Sharing out the kinetic energy in H₇⁶⁺ as a piece of the body-centred cubic lattice

Nuclei 1–7, each of charge 1, are fixed at (0,1,1), (1,0,2), (1,2,0), (2,1,1), (3,0,2), (3,2,2) and (4,1,1), in units of 1.5/√3. An electron in ℝ³, at distances r₁, …, r₇ from them, has H = −½Δ − 1/r₁ − … − 1/r₇ in atomic units. How well do fragments of fewer than 7 nuclei bound its ground energy E from below?

Bounds are rounded outwards (lower ones down, upper ones up). Gaps, and the percentages of them closed, come from the printed bounds.

The point group is C₁, and no two sites are equivalent. The distances are
site | to 1 | to 2 | to 3 | to 4 | to 5 | to 6 | to 7
1 | 0 | 1.5 | 1.5 | 1.73 | 2.87 | 2.87 | 3.46
2 | 1.5 | 0 | 2.45 | 1.5 | 1.73 | 2.45 | 2.87
3 | 1.5 | 2.45 | 0 | 1.5 | 3 | 2.45 | 2.87
4 | 1.73 | 1.5 | 1.5 | 0 | 1.5 | 1.5 | 1.73
5 | 2.87 | 1.73 | 3 | 1.5 | 0 | 1.73 | 1.5
6 | 2.87 | 2.45 | 2.45 | 1.5 | 1.73 | 0 | 1.5
7 | 3.46 | 2.87 | 2.87 | 1.73 | 1.5 | 1.5 | 0

If H is an average of Hamiltonians with charges on fewer sites, E is at least the average of their ground energies, since H's ground state is a trial state for each of these fragments. Single atoms do best with charge 7 each and the weights 1/7, 1/7, 1/7, 1/7, 1/7, 1/7 and 1/7, which gives E ≥ −24.5. For more sites, a search with linear programs picks weights, and charges in steps of 0.5. Beyond pairs it skips some sets of sites, favouring the most spread out. Pairs are certified in spheroidal coordinates, larger fragments by Birman–Schwinger.

With nearest-neighbour pairs:
−½Δ − 3/r₁ − 4/r₂ (sites 1.5 apart) ≥ −10.03, weight 1/4
−½Δ − 3/r₁ − 4/r₃ (sites 1.5 apart) ≥ −10.03, weight 1/12
−½Δ − 4/r₃ − 3/r₄ (sites 1.5 apart) ≥ −10.03, weight 1/6
−½Δ − 3/r₄ − 4/r₅ (sites 1.5 apart) ≥ −10.03, weight 1/6
−½Δ − 4/r₅ − 3/r₇ (sites 1.5 apart) ≥ −10.03, weight 1/12
−½Δ − 4/r₆ − 3/r₇ (sites 1.5 apart) ≥ −10.03, weight 1/4
The charges add up: (1/4)(3) + (1/12)(3) = 1 on {1}; (1/4)(4) = 1 on {2}; (1/12)(4) + (1/6)(4) = 1 on {3}; (1/6)(3) + (1/6)(3) = 1 on {4}; (1/6)(4) + (1/12)(4) = 1 on {5}; (1/4)(4) = 1 on {6}; (1/12)(3) + (1/4)(3) = 1 on {7}. So E ≥ −(1/4)(10.03) − (1/12)(10.03) − (1/6)(10.03) − (1/6)(10.03) − (1/12)(10.03) − (1/4)(10.03) ≥ −10.03.

With all pairs:
−½Δ − 3.5/r₁ − 3.5/r₄ (sites 1.73 apart) ≥ −8.29, weight 1/7
−½Δ − 3.5/r₁ − 3.5/r₆ (sites 2.87 apart) ≥ −7.36, weight 1/7
−½Δ − 3.5/r₂ − 3.5/r₆ (sites 2.45 apart) ≥ −7.58, weight 1/7
−½Δ − 3.5/r₂ − 3.5/r₇ (sites 2.87 apart) ≥ −7.36, weight 1/7
−½Δ − 3.5/r₃ − 3.5/r₅ (sites 3 apart) ≥ −7.30, weight 2/7
−½Δ − 3.5/r₄ − 3.5/r₇ (sites 1.73 apart) ≥ −8.29, weight 1/7
The charges add up: (1/7)(3.5) + (1/7)(3.5) = 1 on {1}; (1/7)(3.5) + (1/7)(3.5) = 1 on {2}; (2/7)(3.5) = 1 on {3}; (1/7)(3.5) + (1/7)(3.5) = 1 on {4}; (2/7)(3.5) = 1 on {5}; (1/7)(3.5) + (1/7)(3.5) = 1 on {6}; (1/7)(3.5) + (1/7)(3.5) = 1 on {7}. So E ≥ −(1/7)(8.29) − (1/7)(7.36) − (1/7)(7.58) − (1/7)(7.36) − (2/7)(7.30) − (1/7)(8.29) ≥ −7.64.

With triples:
−½Δ − 1.5/r₁ − 2.5/r₄ − 2.5/r₅ (sites 1.73, 2.87, 1.5 apart) ≥ −5.87, weight 1/5
−½Δ − 1/r₁ − 2.5/r₄ − 2.5/r₇ (sites 1.73, 3.46, 1.73 apart) ≥ −5.27, weight 1/5
−½Δ − 2.5/r₁ − 2.5/r₅ − 2.5/r₆ (sites 2.87, 2.87, 1.73 apart) ≥ −5.71, weight 1/5
−½Δ − 2.5/r₂ − 2.5/r₃ − 2.5/r₆ (sites 2.45, 2.45, 2.45 apart) ≥ −5.35, weight 1/5
−½Δ − 2.5/r₂ − 2.5/r₃ − 2.5/r₇ (sites 2.45, 2.87, 2.87 apart) ≥ −5.14, weight 1/5
The charges add up: (1/5)(1.5) + (1/5)(1) + (1/5)(2.5) = 1 on {1}; (1/5)(2.5) + (1/5)(2.5) = 1 on {2}; (1/5)(2.5) + (1/5)(2.5) = 1 on {3}; (1/5)(2.5) + (1/5)(2.5) = 1 on {4}; (1/5)(2.5) + (1/5)(2.5) = 1 on {5}; (1/5)(2.5) + (1/5)(2.5) = 1 on {6}; (1/5)(2.5) + (1/5)(2.5) = 1 on {7}. So E ≥ −(1/5)(5.87) − (1/5)(5.27) − (1/5)(5.71) − (1/5)(5.35) − (1/5)(5.14) ≥ −5.47.

With quadruples:
−½Δ − 1/r₁ − 1/r₂ − 2/r₄ − 2/r₇ (sites 1.5, 1.73, 3.46, 1.5, 2.87, 1.73 apart) ≥ −4.48, weight 3/14
−½Δ − 1.5/r₁ − 1/r₂ − 2/r₄ − 2/r₇ ≥ −4.77, weight 1/7
−½Δ − 2/r₁ − 1.5/r₃ − 2/r₅ − 2/r₆ (sites 1.5, 2.87, 2.87, 3, 2.45, 1.73 apart) ≥ −4.78, weight 2/7
−½Δ − 1.5/r₂ − 1/r₃ − 2/r₄ − 2/r₇ (sites 2.45, 1.5, 2.87, 1.5, 2.87, 1.73 apart) ≥ −4.88, weight 1/7
−½Δ − 2/r₂ − 2/r₃ − 2/r₅ − 2/r₆ (sites 2.45, 1.73, 2.45, 3, 2.45, 1.73 apart) ≥ −5.34, weight 3/14
The charges add up: (3/14)(1) + (1/7)(1.5) + (2/7)(2) = 1 on {1}; (3/14)(1) + (1/7)(1) + (1/7)(1.5) + (3/14)(2) = 1 on {2}; (2/7)(1.5) + (1/7)(1) + (3/14)(2) = 1 on {3}; (3/14)(2) + (1/7)(2) + (1/7)(2) = 1 on {4}; (2/7)(2) + (3/14)(2) = 1 on {5}; (2/7)(2) + (3/14)(2) = 1 on {6}; (3/14)(2) + (1/7)(2) + (1/7)(2) = 1 on {7}. So E ≥ −(3/14)(4.48) − (1/7)(4.77) − (2/7)(4.78) − (1/7)(4.88) − (3/14)(5.34) ≥ −4.85.

All 7 nuclei together, with 7 Sturmian shells each, give −4.292 ≤ E ≤ −4.272 in 2.0 s. Gaps are measured from −4.272.
fragments | site sets tried | lower | gap/(−E) | previous gap closed | added time
atoms | 7 | −24.5 | 474% | – | –
nearest-neighbour pairs | 8 | −10.03 | 135% | 72% | 0.8 s
all pairs | 21 | −7.64 | 79% | 42% | 0.5 s
triples | 11 | −5.47 | 28% | 64% | 20 s
quadruples | 9 | −4.85 | 14% | 52% | 41 s

By weight, the chosen pairs are 2.52 apart, against 2.11 over all 21 pairs. Searching again without one pair takes −7.64 to −7.72 for {3,5}, −7.67 for {1,4}, −7.67 for {2,6}, −7.67 for {4,7}, −7.64 for {1,6} and −7.64 for {2,7}. The pair bound lets each fragment choose its own state, with these uncertified moments:
state | ⟨−½Δ⟩ | ⟨1/r⟩ at 1 | ⟨1/r⟩ at 2 | ⟨1/r⟩ at 3 | ⟨1/r⟩ at 4 | ⟨1/r⟩ at 5 | ⟨1/r⟩ at 6 | ⟨1/r⟩ at 7
{1,4}, charges 3.5, 3.5 | 5.63 | 1.99 | – | – | 1.99 | – | – | –
{1,6}, charges 3.5, 3.5 | 6.08 | 1.92 | – | – | – | – | 1.92 | –
{2,6}, charges 3.5, 3.5 | 6.01 | – | 1.94 | – | – | – | 1.94 | –
{2,7}, charges 3.5, 3.5 | 6.08 | – | 1.92 | – | – | – | – | 1.92
{3,5}, charges 3.5, 3.5 | 6.10 | – | – | 1.91 | – | 1.91 | – | –
{4,7}, charges 3.5, 3.5 | 5.63 | – | – | – | 1.99 | – | – | 1.99
all 7 | 0.92 | 0.572 | 0.712 | 0.583 | 1.20 | 0.775 | 0.732 | 0.626
On average they pay 5.95 of kinetic energy for 13.6 of attraction, where the real state pays 0.92 for 5.2.

The nuclei repel by at least 10.88, so the −10.03 from nearest-neighbour pairs, unlike the atoms' bound, puts this geometry above −0.5, the energy of hydrogen and 6 distant bare nuclei.